Partition function of an Ising ferromagnet on a 2×6 patch of the triangular lattice

Spins σ = ±1 on sites a to l have H = −ΣJσσ′ over 21 bonds.
J = 1: ab, ag, ah, bc, bh, bi, cd, ci, cj, de, dj, dk, ef, ek, el, fl, gh, hi, ij, jk, kl
Bound ln Z at kT = 2.

Bounds are rounded outwards (lower ones down, upper ones up), and the gaps between them come from the printed numbers.

As a trial state, keep only the tree ah, bh, bi, ci, cj, dj, dk, ek, el, fl, gh. Correlations multiply along it, with t = tanh(1/2) = 0.4621, so the other bonds' J⟨σσ⟩ are: ab via h, t²; ag via h, t²; bc via i, t²; cd via j, t²; de via k, t²; ef via l, t²; hi via b, t²; ij via c, t²; jk via d, t²; kl via e, t². Gibbs–Bogoliubov adds (10t²)/T to 12 ln 2 + 11 ln cosh(1/2), so ln Z ≥ 10.706. Retuning the tree's correlations gives 11.958, with cj moving most, to 0.88.

If a random tree contains each bond with probability ρ, then H is the mean of tree models with couplings J/ρ, and convexity bounds ln Z from above. With the two trees
ab, bh, bi, cd, ci, cj, ek, fl, gh, jk, kl
ag, ah, bc, bh, de, dj, dk, ef, el, hi, ij
equally likely, ln Z ≤ 12 ln 2 + 10 ln cosh(1) + ln cosh(1/2) ≤ 12.776. Over all 17,711 spanning trees, ρ is the effective resistance: 89/199 on cj; about 0.45 on ci, dj, bi, dk, bh, ek; about 0.47 on ah, el; about 0.55 on cd, ij, bc, jk, de, hi; about 0.56 on ab, kl; about 0.62 on ag, ef, fl, gh. The unrounded values give 12.749.

Any n sites can hold Σρ ≤ n − 1, and within that limit the best ρ evens out |J|/ρ. The densest part is the whole graph, with Σ|J| = 21 for eleven tree bonds. So ln Z ≤ 12 ln 2 + 11 ln cosh(21/22) ≤ 12.714, whatever the signs.

Splitting Z by the relative signs of some spins merges them into one, which feels the sum of their fields. Each line bounds one branch's ln Z with its own best ρ, after any constant ΣJσσ′/T among the merged spins.
c = j: field b + 2d + 2i + k; 1/2 + 11 ln 2 + 10 ln cosh(1) ≤ 12.4625
c = −j: field b − k; −1/2 + 11 ln 2 + 8 ln cosh(7/8) + 2 ln cosh(1/2) ≤ 10.1015
c = j = e: field b + 3d + f + 2i + 2k + l; 1/2 + 10 ln 2 + 2 ln cosh(3/2) + 7 ln cosh(1) ≤ 12.179
c = j = −e: field b + d − f + 2i − l; 1/2 + 10 ln 2 + 5 ln cosh(1) + 4 ln cosh(3/4) ≤ 10.634
c = −j = e: field b + d + f + l; −1/2 + 10 ln 2 + 4 ln cosh(7/8) + 4 ln cosh(3/4) + ln cosh(1/2) ≤ 8.953
c = −j = −e: field b − d − f − 2k − l; −1/2 + 10 ln 2 + 4 ln cosh(1) + 4 ln cosh(7/8) + ln cosh(1/2) ≤ 9.656
c = j = e = h: field a + 2b + 3d + f + g + 3i + 2k + l; 1/2 + 9 ln 2 + 4 ln cosh(3/2) + 4 ln cosh(1) ≤ 11.896
c = j = e = −h: field −a + 3d + f − g + i + 2k + l; 1/2 + 9 ln 2 + 2 ln cosh(3/2) + 2 ln cosh(1) + 4 ln cosh(3/4) ≤ 10.350
c = j = −e = h: field a + 2b + d − f + g + 3i − l; 1/2 + 9 ln 2 + 2 ln cosh(3/2) + 2 ln cosh(1) + 4 ln cosh(3/4) ≤ 10.350
c = j = −e = −h: field −a + d − f − g + i − l; 1/2 + 9 ln 2 + 8 ln cosh(3/4) ≤ 8.805
c = −j = e = h: field a + 2b + d + f + g + i + l; −1/2 + 9 ln 2 + 4 ln cosh(1) + 4 ln cosh(3/4) ≤ 8.507
c = −j = e = −h: field −a + d + f − g − i + l; −1/2 + 9 ln 2 + 8 ln cosh(3/4) ≤ 7.805
c = −j = −e = h: field a + 2b − d − f + g + i − 2k − l; −1/2 + 9 ln 2 + 8 ln cosh(1) ≤ 9.209
c = −j = −e = −h: field −a − d − f − g − i − 2k − l; −1/2 + 9 ln 2 + 4 ln cosh(1) + 4 ln cosh(3/4) ≤ 8.507
The table sums Z over these branches and those of further splits, giving each its own retuned tree for the lower bound. The spins are picked greedily for the upper bound, in an untimed search. Gaps are relative to ln Z − 12 ln 2, which by enumeration is 3.816.
spins merged | ln Z ≥ | ln Z ≤ | gap | time
cj | 11.967 | 12.553 | 15% | 0.09 s
cje | 12.013 | 12.467 | 12% | 0.2 s
cjeh | 12.034 | 12.381 | 9.1% | 0.3 s
cjehb | 12.064 | 12.296 | 6.1% | 0.5 s
cjehbk | 12.093 | 12.212 | 3.1% | 0.6 s
cjehbka | 12.113 | 12.173 | 1.6% | 0.7 s
cjehbkaf | 12.133 | 12.134 | 0.026% | 0.2 s

Of ten rings of 3 bonds, none is frustrated; of nine rings of 4 bonds, none is frustrated. Enumeration gives the levels −21 (×2), −17 (×4), −15 (×22), −13 (×22), … and ln Z = 12.134. Bethe's choice ρ = 1 gives 10.840, which the bounds already show to be too low. At other temperatures, without branching, ln Z is bounded as follows.
T | tree ≥ | exact | reweighted ≤
8 | 8.42 | 8.50 | 8.63
4 | 8.92 | 9.15 | 9.53
1 | 21.75 | 21.76 | 21.94
1/2 | 42.69 | 42.69 | 42.70